15 strictly correlated electrons in a dome-shaped cloud with a Gaussian core

In continuous three-dimensional space, 15 electrons have a density ρ that is the sum of a part ∝ exp(−r²), holding 8, and a part ∝ (1 − r²/36)^(3/2) for r < 6, holding 7. Pairs at distance d repel with w = 1/d. V is the least mean repulsion of any plan, a joint distribution of the 15 positions with density ρ.

Bounds on V and on integrals are rounded outwards (lower ones down, upper ones up), and percentages come from the printed numbers unless stated otherwise. The tangent's constant term is rounded down.

For a closed-form bound, project each position stereographically to a unit vector X in four dimensions, with r = 1.4 on the equator. Then 1/d = cc′/|X − X′| for c² = 2.8/(1.96 + r²). By its tangent in |X − X′|² near 1.45², 1/|X − X′| is at least 0.7064 + 0.328 X·X′. The pair sums are squares of Σc and ΣcX less self-terms, and a mean square is at least the squared mean. With ∫ρc ≥ 10.84, ∫ρc² ≤ 8.946 and |∫ρcX| ≥ 0.40, this gives V ≥ ½[0.7064(10.84² − 8.946) + 0.328(0.40² − 8.946)] ≥ 36.9.

Upper bounds. The mean number N(r) within r is 1, 2, … at r = 0.583, 0.770, 0.924, 1.07, 1.22, 1.38, 1.57, 1.84, 2.27, 2.83, 3.33, 3.79, 4.25, 4.77. Cut ρ into 1500 thin shells of equal weight, deal them into 100 equally likely configurations, optimize each one's angles and rotate it at random. Placing electrons at N(r) = t, 1 + t, 2 + t, … for 0 < t < 1 gives V ≤ 39.335, the zigzag t, 2 − t, 2 + t, 4 − t, 4 + t, … gives 39.261, and annealing the deal gives 39.247 (7 s).

Lower bounds. Suppose w ≥ g = u(r) + u(r′) + Σ_{l≤L} K_l(r, r′) P_l(cos θ) at all radii and mutual angles θ, where each kernel K_l is positive semidefinite. Summed over all pairs and self-pairs, its term is a sum of squared multipole moments, which average at least those of ρ (zero for l > 0). So V ≥ 14∫ρu + ½∬ρρK₀ − ½Σ∫ρK_l(r, r). A semidefinite program finds g in 20 radial splines, and interval arithmetic checks it everywhere, lowering it slightly where needed. Gaps to the best plan are relative to its repulsion:
L | unknowns | V ≥ | gap | time | g at r = r′ = 1.7
0 | 210 | 29.917 | 24% | 5 s | 0.294
1 | 420 | 37.713 | 3.9% | 8 s | 0.413 + 0.167 cos θ
2 | 630 | 38.913 | 0.85% | 9 s | 0.447 + 0.216 cos θ + 0.063 P₂
3 | 840 | 39.195 | 0.13% | 11 s | 0.469 + 0.260 cos θ + 0.108 P₂ + 0.030 P₃
4 | 1050 | 39.198 | 0.12% | 11 s | 0.471 + 0.262 cos θ + 0.112 P₂ + 0.033 P₃ + 0.002 P₄

So 39.198 ≤ V ≤ 39.247. What follows is uncertified. In the best plan, multipole fluctuations account for 6% of the unrounded gap (l = 1), 8% (l = 2), 9% (l = 3) and 3% (l = 4). The rest is any other l, w − g on the plan's pairs, and discretization.

The bound's derivative approximates the Kantorovich potential v = δV/δρ; a trap −v would balance the repulsion. The last three columns are averages over the best plan, for an electron at r and for the count within r:
r | N(r) | ρ | v − v(5.4) | r² × outward force | distance to nearest neighbour | count's variance
0.33 | 0.21 | 1.3 | 6.48 | 0.16 | 1.0 | 0.2
0.48 | 0.59 | 1.2 | 6.23 | 0.46 | 1.0 | 0.2
0.79 | 2.12 | 0.80 | 5.53 | 1.56 | 1.1 | 0.4
1 | 3.53 | 0.55 | 5.00 | 2.53 | 1.2 | 0.5
1.2 | 4.90 | 0.37 | 4.50 | 3.49 | 1.2 | 0.3
1.5 | 6.65 | 0.18 | 3.82 | 4.81 | 1.4 | 1.0
1.9 | 8.17 | 0.061 | 3.04 | 6.31 | 1.7 | 0.1
2.7 | 9.77 | 0.020 | 1.89 | 8.50 | 2.2 | 0.3
3.5 | 11.36 | 0.014 | 1.11 | 9.98 | 2.8 | 0.4
4.2 | 12.90 | 0.0096 | 0.610 | 10.93 | 3.3 | 0.3
5 | 14.35 | 0.0044 | 0.177 | 11.80 | 4.0 | 0.2
5.4 | 14.79 | 0.0022 | 0 | 12.11 | 4.1 | 0.2

How closely the rounded series for g follow w at r = r′ = 1.7:
θ | w | L = 1 | L = 2 | L = 4
15° | 2.253 | 0.574 | 0.712 | 0.853
30° | 1.136 | 0.558 | 0.673 | 0.779
45° | 0.769 | 0.531 | 0.615 | 0.678
60° | 0.588 | 0.497 | 0.547 | 0.573
75° | 0.483 | 0.456 | 0.478 | 0.483
90° | 0.416 | 0.413 | 0.416 | 0.416
105° | 0.371 | 0.370 | 0.366 | 0.370
120° | 0.340 | 0.330 | 0.331 | 0.340
150° | 0.304 | 0.268 | 0.299 | 0.303
180° | 0.294 | 0.246 | 0.294 | 0.290

Each program's dual is a relaxed pair distribution. In any plan 15 + 2⟨Σ_{i<j} P_l(cos θ)⟩ is a mean square, but these distributions need to keep it nonnegative only for l ≤ L:
l | L = 1 | L = 2 | L = 4 | plan
1 | 0.05 | 0.1 | 0.2 | 0.1
2 | −84 | 0.3 | 0.5 | 0.3
3 | 34 | −68 | 2.7 | 5
4 | 82 | 86 | 5 | 6
5 | −7 | −4 | 32 | 44
6 | −31 | 56 | 16 | 22